Closed-form bounds for a C₂₂H₁₆ hydrocarbon with four hexagons in the Hubbard model

The molecule is C₂₂H₁₆, with the SMILES C=Cc1cccc2c1ccc1c3cccc(C=C)c3ccc21. Its 22 carbons, numbered in that order, have one π orbital each, and the 25 bonds are 1–2–…–18, 19–20–21–22, 3–8, 7–22, 11–22, 12–19 and 16–19. The Hamiltonian is H = −t Σ hᵢⱼ + U Σ nᵢ↑nᵢ↓, where hᵢⱼ = Σσ (c†ᵢσ cⱼσ + h.c.) hops along a bond. Here t = 1 and U = 2.4, so energies are in units of t.

We bracket E₀, the lowest energy of this finite lattice model with 22 π electrons, from the bond graph and its spectrum. Working figures are rounded, while bounds come from interval arithmetic.

Bounds are rounded outwards (lower ones down, upper ones up), and working figures to the nearest. Gaps and percentages come from the printed bounds.

The graph is bipartite, with the 11 atoms 1, 3, 5, 7, 9, 11, 13, 15, 17, 19 and 21 on one sublattice and 11 on the other, so by Lieb's theorem the ground state has spin 0. Its adjacency matrix A has no zero eigenvalues, and the eigenvalues are ±x, where y = x² solves y¹¹ − 25y¹⁰ + 264y⁹ − … − 64 = 0. So x = 2.52779, 2.26801, 1.87465, 1.57215, 1.41421 (twice), 1.14250, 1, 0.77645, 0.62394 and 0.42771. Dropping the repulsion gives E₀ ≥ −2Σx ≥ −30.084.

At half filling the repulsion equals 1.2Σ(nᵢ − 1)². Shared equally among each atom's bonds, it leaves 25 dimers, whose lowest states are singlets at w/2 − √(w²/4 + 4), with w the mean of 2.4/degree over the two ends.

degrees | bonds | w | energy ≥
1 and 2 | 2 | 9/5 | −1.2932
2 and 2 | 6 | 6/5 | −1.4881
2 and 3 | 10 | 1 | −1.5616
3 and 3 | 7 | 4/5 | −1.6397

These add up to −38.6089, worse than dropping the repulsion. Give each atom all of its repulsion and half of each hop. Its d neighbours act as one orbital with hopping √d/2, so that star's lowest energy is 0.6 − √(0.36 + d). With two of degree 1, 12 of degree 2 and eight of degree 3, E₀ ≥ −2×0.5662 − 12×0.9363 − 8×1.2331 = −22.2328.

Langer and Mattis's bound splits H − 13.2 by spin, into two copies of Tσ + 0.6Σsᵢ(nᵢσ − ½), where Tσ is one spin's hopping and sᵢ = 2nᵢ,−σ − 1 = ±1 is conserved. With s the diagonal matrix of those signs, each is at least −½tr√(A² + 0.36 − 0.6(As + sA)). Changing sign on one sublattice reverses only the last term, so by concavity it can be dropped:
E₀ ≥ 13.2 − tr√(A² + 0.36) ≈ 13.2 − 2(2.5980 + 2.3460 + 1.9683 + 1.6828 + 2×1.5362 + 1.2905 + 1.1662 + 0.9813 + 0.8656 + 0.7368) = −20.2158, and the certified bound is E₀ ≥ −20.216.

For upper bounds, let the two spins fill the negative levels of −A with opposite staggered potentials ±Δ. At Δ = 0.4, with ω = √(x² + Δ²), each eigenvalue ±x contributes −x²/ω to the hopping energy and Δ/ω to the total staggered moment.

x | eigenvalues | ω | x²/ω | Δ/ω
2.52779 | 2 | 2.5592 | 2.4968 | 0.1563
2.26801 | 2 | 2.3030 | 2.2336 | 0.1737
1.87465 | 2 | 1.9168 | 1.8334 | 0.2087
1.57215 | 2 | 1.6222 | 1.5236 | 0.2466
1.41421 | 4 | 1.4697 | 1.3608 | 0.2722
1.14250 | 2 | 1.2105 | 1.0783 | 0.3304
1.00000 | 2 | 1.0770 | 0.9285 | 0.3714
0.77645 | 2 | 0.8734 | 0.6903 | 0.4580
0.62394 | 2 | 0.7411 | 0.5253 | 0.5397
0.42771 | 2 | 0.5856 | 0.3124 | 0.6831

The hopping energy is −28.6876, and the moment per atom is m = 0.33748. Each atom's double occupancy is (1 − mᵢ²)/4, and uneven moments only lower the total, so this spin-density wave's repulsion is at most 13.2(1 − m²) ≈ 11.6966, and E₀ ≤ −16.990. A self-consistent unrestricted determinant reaches −17.050, with |n↑ − n↓| = 0.61 (1, 18), 0.45 (2, 17), 0.38 (4, 6, 13, 15), 0.36 (9, 10, 20, 21), 0.33 (5, 14), 0.31 (3, 16) and 0.26 (7, 8, 11, 12, 19, 22) on the atoms in brackets.

The free determinant Φ can also be mixed with Σ(nᵢ↑ − ½)(nᵢ↓ − ½)Φ. Φ's bond orders pᵢⱼ = (sign A)ᵢⱼ are 0.900 (1–2), 0.424 (2–3), 0.645 (3–4), 0.517 (3–8), 0.636 (4–5), 0.695 (5–6), 0.580 (6–7), 0.541 (7–8), 0.475 (7–22), 0.537 (8–9), 0.746 (9–10), 0.542 (10–11) and 0.570 (11–22) up to symmetry. Before rounding, they have Σp⁴ = 4.2984 over all pairs and Σp³ = 6.1684 over bonds. By Wick's theorem the new state has norm² v = (22 + 2×4.2984)/16 = 1.9123, and lies (30.0832 + 2×6.1684)/(4v) = 5.5457 above Φ. This two-state mixture has about −16.8832 + 2.77285 − √(2.77285² + 5.76v), and gives E₀ ≤ −18.435.

With the two-state mixture, −20.216 ≤ E₀ ≤ −18.435, a gap of 9.7% of that state's binding energy from separate atoms. The ground state is also a trial state at any other U′, with energy E₀ + (U′ − 2.4)D, where D = Σ⟨nᵢ↑nᵢ↓⟩. Langer and Mattis's bound is −27.497 at U′ = 0.5 and −13.561 at U′ = 5.5, so (−13.561 + 18.435)/3.1 ≤ D ≤ (−18.435 + 27.497)/1.9. The mean double occupancy D/22 therefore lies between 0.071 and 0.217.